Barta and Temple with polynomials for a quadratic-plus-quartic potential in a box

(a) A particle in the interval |x| < 1, with ψ = 0 on the boundary, has H = −d²/dx² + V with V = 2x⁴ − 30x² (ħ²/2m = 1). E₀ is its lowest energy among odd states. Enclose E₀.
(b) As in (a), with V = 4x⁴ − 30x².
(c) As in (a), with V = 20x⁴ − 30x².

Bounds are rounded outwards (lower ones down, upper ones up), the second level without V is rounded down, and energy variances are rounded up. Gaps and percentages come from the rounded numbers as printed.

(a) Writing ψ = xf(|x|) makes f a radial function in 3 dimensions, with ∇²f = f″ + 2f′/x and weight x². Below, x stands for |x|.

If f > 0 inside, Barta's inequality gives E₀ ≥ inf U, where U = Hf/f.

For f = (1 − x²)(1 + x²) = 1 − x⁴, Hf = −10x² + 2x⁴ + 30x⁶ − 2x⁸, and
  (1 − x)(1 + x)(1 + x²)(U + 19/8) = 19/8 − 10x² − 3x⁴/8 + 30x⁶ − 2x⁸ = x²(x² − 3/8)²(57/2 − 2x²) + (681/32)(x² − 1/3)² + 1/96 + 23x²/128 ≥ 0
so E₀ ≥ −19/8 > −2.38.

For f = (1 − x²)(1 + 14x²/15 − 13x⁴/15) = 1 − x²/15 − 9x⁴/5 + 13x⁶/15, Hf = 2/5 + 6x² − 162x⁴/5 + 808x⁶/15 − 148x⁸/5 + 26x¹⁰/15, and
  (15 + 14x² − 13x⁴)(U − 1/3) = 1 + 274x²/3 − 1157x⁴/3 + 418x⁶ − 26x⁸ = x²(x² − 1/2)²(392 − 26x²) + (77/6)(x² − 20/77)² + 31/231 ≥ 0
so E₀ ≥ 1/3 > 0.33.

Without V the second level of this sector is 4π² > 39. As
  V + 28 = 28 − 30x² + 2x⁴ = (1 − x²)(28 − 2x²) ≥ 0
H's second level is E₁ ≥ 39 − 28 = 11 = ρ. If E₁ ≥ ρ, then (H − E₀)(H − ρ) ≥ 0, so a state of mean energy η < ρ and variance σ² gives Temple's bounds η − σ²/(ρ − η) ≤ E₀ ≤ η.

For f = 1 − x², (H − 1)f = 5 − 29x² + 32x⁴ − 2x⁶. Averaging over the normalized measure, ⟨xⁿ⟩ = 3/(n + 3). Then
  ‖f‖² = ⟨1 − 2x² + x⁴⟩ = 1 − 6/5 + 3/7 = 8/35
  (f, (H − 1)f) = ⟨5 − 34x² + 61x⁴ − 34x⁶ + 2x⁸⟩ = 5 − 102/5 + 183/7 − 34/3 + 6/11 = −52/1155
  ‖(H − 1)f‖² = ⟨25 − 290x² + 1161x⁴ − 1876x⁶ + 1140x⁸ − 128x¹⁰ + 4x¹²⟩ = 25 − 174 + 3483/7 − 1876/3 + 3420/11 − 384/13 + 4/5 = 81212/15015
so η = 1 + (−52/1155)/(8/35) = 53/66 and σ² = (81212/15015)/(8/35) − (13/66)² < 23.7. Thus E₀ ≥ 53/66 − 23.7/(11 − 53/66) > −1.53.

So 0.33 ≤ E₀ ≤ 0.81, a gap of 4.4% of the kinetic energy (10.9). Numerically (uncertified) E₀ ≈ 0.658. On the same scale the lower bounds −2.38, 0.33 and −1.53 miss it by 28%, 3.0% and 20%, and the upper by 1.4%.

(b) For f = (1 − x²)(1 + x²) = 1 − x⁴, Hf = −10x² + 4x⁴ + 30x⁶ − 4x⁸, and
  (1 − x)(1 + x)(1 + x²)(U + 7/3) = 7/3 − 10x² + 5x⁴/3 + 30x⁶ − 4x⁸ = (x² − 1/3)²[x²(82/3 − 4x²) + 61/3] + 2/27 + 14x²/27 ≥ 0
so E₀ ≥ −7/3 > −2.34.

For f = (1 − x²)(1 + 7x²/8 − 33x⁴/40) = 1 − x²/8 − 17x⁴/10 + 33x⁶/40, Hf = 3/4 + 4x² − 269x⁴/10 + 101x⁶/2 − 631x⁸/20 + 33x¹⁰/10, and
  (1 − x)(1 + x)(40 + 35x² − 33x⁴)(U − 2/3) = 10/3 + 490x²/3 − 3092x⁴/3 + 1998x⁶ − 1262x⁸ + 132x¹⁰ = (x² − 5/12)²[(1 − x²)[x²(1020 − 132x²) + 59/12] + 743/72] + (7135/10368 − 115x²/576) ≥ 0
so E₀ ≥ 2/3 > 0.66.

As
  V + 26 = 26 − 30x² + 4x⁴ = (1 − x²)(26 − 4x²) ≥ 0
H's second level is E₁ ≥ 39 − 26 = 13 = ρ.

For f = 1 − x², (H − 1)f = 5 − 29x² + 34x⁴ − 4x⁶. Averaging over the normalized measure, ⟨xⁿ⟩ = 3/(n + 3). Then
  ‖f‖² = ⟨1 − 2x² + x⁴⟩ = 1 − 6/5 + 3/7 = 8/35
  (f, (H − 1)f) = ⟨5 − 34x² + 63x⁴ − 38x⁶ + 4x⁸⟩ = 5 − 102/5 + 27 − 38/3 + 12/11 = 4/165
  ‖(H − 1)f‖² = ⟨25 − 290x² + 1181x⁴ − 2012x⁶ + 1388x⁸ − 272x¹⁰ + 16x¹²⟩ = 25 − 174 + 3543/7 − 2012/3 + 4164/11 − 816/13 + 16/5 = 81868/15015
so η = 1 + (4/165)/(8/35) = 73/66 and σ² = (81868/15015)/(8/35) − (7/66)² < 23.9. Thus E₀ ≥ 73/66 − 23.9/(13 − 73/66) > −0.91.

So 0.66 ≤ E₀ ≤ 1.11, a gap of 4.2% of the kinetic energy (10.8). Numerically (uncertified) E₀ ≈ 0.979. On the same scale the lower bounds −2.34, 0.66 and −0.91 miss it by 31%, 3.0% and 17%, and the upper by 1.2%.

(c) For f = (1 − x²)(1 − x²/4) = 1 − 5x²/4 + x⁴/4, Hf = 15/2 − 35x² + 115x⁴/2 − 65x⁶/2 + 5x⁸, and
  (2 − x)(1 − x)(1 + x)(2 + x)(U − 6/5) = 126/5 − 134x² + 1144x⁴/5 − 130x⁶ + 20x⁸ = (x² − 9/20)²[(1 − x²)(92 − 20x²) + 639/20] + 801/8000 + 47x²/200 ≥ 0
so E₀ ≥ 6/5 = 1.2.

For f = (1 − x²)(1 − x⁴/4) = 1 − x² − x⁴/4 + x⁶/4, Hf = 6 − 25x² + 79x⁴/2 − 25x⁶/2 − 25x⁸/2 + 5x¹⁰, and
  (1 − x)(1 + x)(2 − x²)(2 + x²)(U − 2) = 16 − 92x² + 160x⁴ − 52x⁶ − 50x⁸ + 20x¹⁰ = (x² − 2/5)²[20x²(x² − 17/20)² + (2488/25 − 1937x²/20)] + 48/625 + 4x²/5 ≥ 0
so E₀ ≥ 2.

As
  V + 45/4 = 45/4 − 30x² + 20x⁴ = 20(x² − 3/4)² ≥ 0
H's second level is E₁ ≥ 39 − 45/4 > 27 = ρ.

For f = 1 − 3x²/2 + x⁴/2, (H − 4)f = 5 − 34x² + 63x⁴ − 45x⁶ + 10x⁸. Averaging over the normalized measure, ⟨xⁿ⟩ = 3/(n + 3). Then
  ‖f‖² = ⟨1 − 3x² + 13x⁴/4 − 3x⁶/2 + x⁸/4⟩ = 1 − 9/5 + 39/28 − 1/2 + 3/44 = 62/385
  (f, (H − 4)f) = ⟨5 − 83x²/2 + 233x⁴/2 − 313x⁶/2 + 109x⁸ − 75x¹⁰/2 + 5x¹²⟩ = 5 − 249/10 + 699/14 − 313/6 + 327/11 − 225/26 + 1 = −971/15015
  ‖(H − 4)f‖² = ⟨25 − 340x² + 1786x⁴ − 4734x⁶ + 7129x⁸ − 6350x¹⁰ + 3285x¹² − 900x¹⁴ + 100x¹⁶⟩ = 25 − 204 + 5358/7 − 1578 + 21387/11 − 19050/13 + 657 − 2700/17 + 300/19 = 414703/323323
so η = 4 + (−971/15015)/(62/385) = 8701/2418 and σ² = (414703/323323)/(62/385) − (971/2418)² < 7.81. Thus E₀ ≥ 8701/2418 − 7.81/(27 − 8701/2418) > 3.26.

So 3.26 ≤ E₀ ≤ 3.60, a gap of 3.3% of the kinetic energy (10.2). Numerically (uncertified) E₀ ≈ 3.357. On the same scale the lower bounds 1.20, 2.00 and 3.26 miss it by 21%, 13% and 0.95%, and the upper by 2.4%.